A two-dimensional donor with Rashba and Dresselhaus couplings, in an in-plane Zeeman field

In effective atomic units, H = ½p² + 1.5σ_xp_y − ½σ_yp_x − σ_x − 1/r, with Pauli matrices σ. The Rashba and Dresselhaus constants are 1 and 0.5, with x along [110]. Enclose E, the lowest level with even parity under x → −x combined with σ_x, in the 2D continuum.

Bounds are rounded outwards (lower ones down, upper ones up). Gaps and percentages come from the printed numbers.

Without the attraction, H₀ has the lowest band ½p² − √((1.5p_y − 1)² + (½p_x)²). At its minimum the spin lies along the field, and the energy is E₀ = −1.5²/2 − 1 = −2.125. Below, a label (m, spin) stands for its normalized projection on the mirror sector, so that m = 0 with ↑ has the spinor (|↑⟩ + |↓⟩)/√2.

Absorbing the coupling into a matrix gauge field costs at most (0.25 + 2.25)/2, so the diamagnetic inequality gives E ≥ −2 − 1.25 − 1 = −4.25. Giving 0.285p² to the attraction puts its lowest level in this sector, n = 1/2, at −2/0.57. Then the band of H₀ − 0.285p² starts at −1.5²/0.86 − 1 = −311/86. Together, E ≥ −7.126. From above, the trial function e^(−λr) with n, m, spin = 1/2, 0, ↑ has ⟨H⟩ = 0.5λ² − 2λ − 1, and λ = 2 gives E ≤ −3.

To prove E ≥ ε, show that H − ε has no negative eigenvalue. For a share t of the kinetic energy, write H − ε = [t(p² + λ²)/2 − 1/r] + W. The bracket is diagonal in the Sturmians, which are Coulomb functions with the common exponent λ and ⟨1/r⟩ = 1. Its entries are tλn − 1, with n = radial nodes + |m| + ½, so only the first few are negative. If W ≥ 0, then W ≥ WP(PWP)⁻¹PW for any projector P (Aronszajn), and with P on a few Sturmians that leaves a finite matrix. For one function φ, with w = ⟨s, Wφ⟩ on each Sturmian s, the determinant changes sign, so that one negative eigenvalue is lifted, if ⟨φ, Wφ⟩ + Σw²/(tλn − 1) < 0. Sturmians left out of a table have w = 0.

Take t = 0.41, λ = 3 and ε = −4.79. Then the band of H₀ − 0.205p² starts at −1.5²/1.18 − 1 = −343/118. That is at least ε + tλ²/2 = −2.945, so W ≥ 0. For the single Sturmian φ with n, m, spin = 1/2, 0, ↑,
  Wφ = [0.885/r + 0.29 + 1.5σ_xp_y − ½σ_yp_x − σ_x]φ.
The table has each operator's element between s and φ at λ = 1. By scaling, w is their sum with the weights 0.29/3 ≈ 0.096667, 1.5, −0.5 and −1/3 ≈ −0.33333, plus 0.885 for s = φ.
s (n, m, spin) | overlap | σ_xp_y | σ_yp_x | σ_x | w | tλn − 1 | w²/(tλn − 1)
1/2, 0, ↑ | 1/2 | 0 | 0 | 1/2 | 0.76667 | −0.385 | −1.5267
3/2, 0, ↑ | −1/2 | 0 | 0 | −1/2 | 0.11833 | 0.845 | 0.016570
3/2, 1, ↑ | 0 | √2/4 | √2/4 | 0 | 0.35355 | 0.845 | 0.14793
3/2, 1, ↓ | 0 | √2/4 | −√2/4 | 0 | 0.70711 | 0.845 | 0.59172
The last column and ⟨φ, Wφ⟩ = 0.76667 add up to −0.0038 < 0. That lifts the bracket's only negative entry, so E ≥ −4.79.

A mixture φ = Σ c·s does better, at t = 0.42, λ = 2.5 and ε = −4.29. Then the band of H₀ − 0.21p² starts at −1.5²/1.16 − 1 = −341/116. That covers ε + tλ²/2 = −2.9775. With ⟨X⟩ for ⟨s, Xφ⟩ at λ = 2.5,
  w = ⟨s, Wφ⟩ = 1.45·n·c + 1.165⟨1⟩ + 1.5⟨σ_xp_y⟩ − 0.5⟨σ_yp_x⟩ − ⟨σ_x⟩.
s (n, m, spin) | c | ⟨1⟩ | ⟨σ_xp_y⟩ | ⟨σ_yp_x⟩ | ⟨σ_x⟩ | w | tλn − 1 | w²/(tλn − 1)
1/2, 0, ↑ | 10 | 2.0000 | −1.0607 | 0.35355 | 2.0000 | 5.8122 | −0.475 | −71.119
3/2, 0, ↑ | 0 | −2.0000 | 0 | 0 | −2.0000 | −0.33000 | 0.575 | 0.189
3/2, 1, ↑ | −1 | −0.60000 | 3.5355 | 3.5355 | −1.2000 | 1.8615 | 0.575 | 6.0264
3/2, 1, ↓ | −2 | −1.2000 | 3.5355 | −3.5355 | −0.60000 | 1.9230 | 0.575 | 6.4312
5/2, 0, ↑ | 0 | 0 | 1.0607 | −0.35355 | 0 | 1.7678 | 1.625 | 1.9231
5/2, 1, ↑ | 0 | 0.34641 | 0 | 0 | 0.69282 | −0.28925 | 1.625 | 0.0515
5/2, 1, ↓ | 0 | 0.69282 | 0 | 0 | 0.34641 | 0.46073 | 1.625 | 0.131
5/2, 2, ↑ | 0 | 0 | −1.7321 | −1.7321 | 0 | −1.7321 | 1.625 | 1.8463
5/2, 2, ↓ | 0 | 0 | −0.86603 | 0.86603 | 0 | −1.7321 | 1.625 | 1.8463
Here Σ cw = 52.41 and the last column sums to −52.67. Their total is negative, so E ≥ −4.29.

Now P takes all Sturmians with n ≤ N. The upper bound is Rayleigh–Ritz's in the same shells, with its own λ, and both are checked in interval arithmetic.
N | functions | λ | t | lower | upper | gap/binding | seconds, given λ
1/2 | 1 | 2.7 | 0.46 | −4.77 | −3.0 | 0.86 | 0.009
3/2 | 4 | 2.6 | 0.4 | −4.273 | −4.00 | 0.13 | 0.009
5/2 | 9 | 2.6 | 0.39 | −4.188 | −4.148 | 0.020 | 0.009
9/2 | 25 | 2.6 | 0.39 | −4.17362 | −4.17293 | 3.4e-4 | 0.01
13/2 | 49 | 2.6 | 0.39 | −4.1734067 | −4.1733962 | 5.1e-6 | 0.01
19/2 | 100 | 2.6 | 0.39 | −4.173403553 | −4.173403535 | 8.8e-9 | 0.02
The binding energy obeys 2.048403535 ≤ E₀ − E ≤ 2.048403553, and relative gaps use its lower end. The earlier lower bounds fall short of the best upper one by 3.7% (diamagnetic inequality), 144% (shared kinetic energy), 30% (one-function projection) and 5.7% (mixture).

Perturbation theory from −2 adds −1 at first order, and −1.25 (|m| = 1) at second order. Its total, −4.2500, is below the best lower bound by 3.7% of the binding energy.

Keeping only the lowest angular momenta, at N = 9/2 and the same λ, with t searched afresh:
max abs(m) | its weight in ψ at N = 19/2 (uncertified) | lower | upper
0 | 0.7279 | −4.73 | −2.9
1 | 0.2395 | −4.249 | −4.05
2 | 0.0286 | −4.1829 | −4.158
3 | 0.0035 | −4.17440 | −4.1714

The best Ritz function's moments (uncertified), with the first trial's in brackets, are ⟨1/r⟩ ≈ 4.06 (4.00), ⟨r⟩ ≈ 0.490 (0.500), ⟨σ_xp_y⟩ ≈ −1.48 (0), ⟨σ_yp_x⟩ ≈ 0.197 (0) and ⟨σ_x⟩ ≈ 0.987 (1.00).

Varying the Zeeman field:
Zeeman field | E₀ | binding at least | at most
0 | −1.125 | 2.0670 | 2.0671
0.5 | −1.625 | 2.0558 | 2.0559
1 | −2.125 | 2.0484 | 2.0485
2 | −3.125 | 2.0387 | 2.0388
4 | −5.125 | 2.0281 | 2.0282

The sector's lowest level of H + gσ_x is concave in g, and its slope is the mean ⟨σ_x⟩. So the chords between lower bounds at ±g and E ≤ −4.173403535 enclose that mean.
g | lower at g | lower at −g | mean ≥ | ≤
0.3 | −3.877565793 | −4.469947013 | 0.9861 | 0.9885
0.03 | −4.143784332 | −4.203029749 | 0.98730 | 0.98755
0.003 | −4.170441314 | −4.176365863 | 0.987407 | 0.987443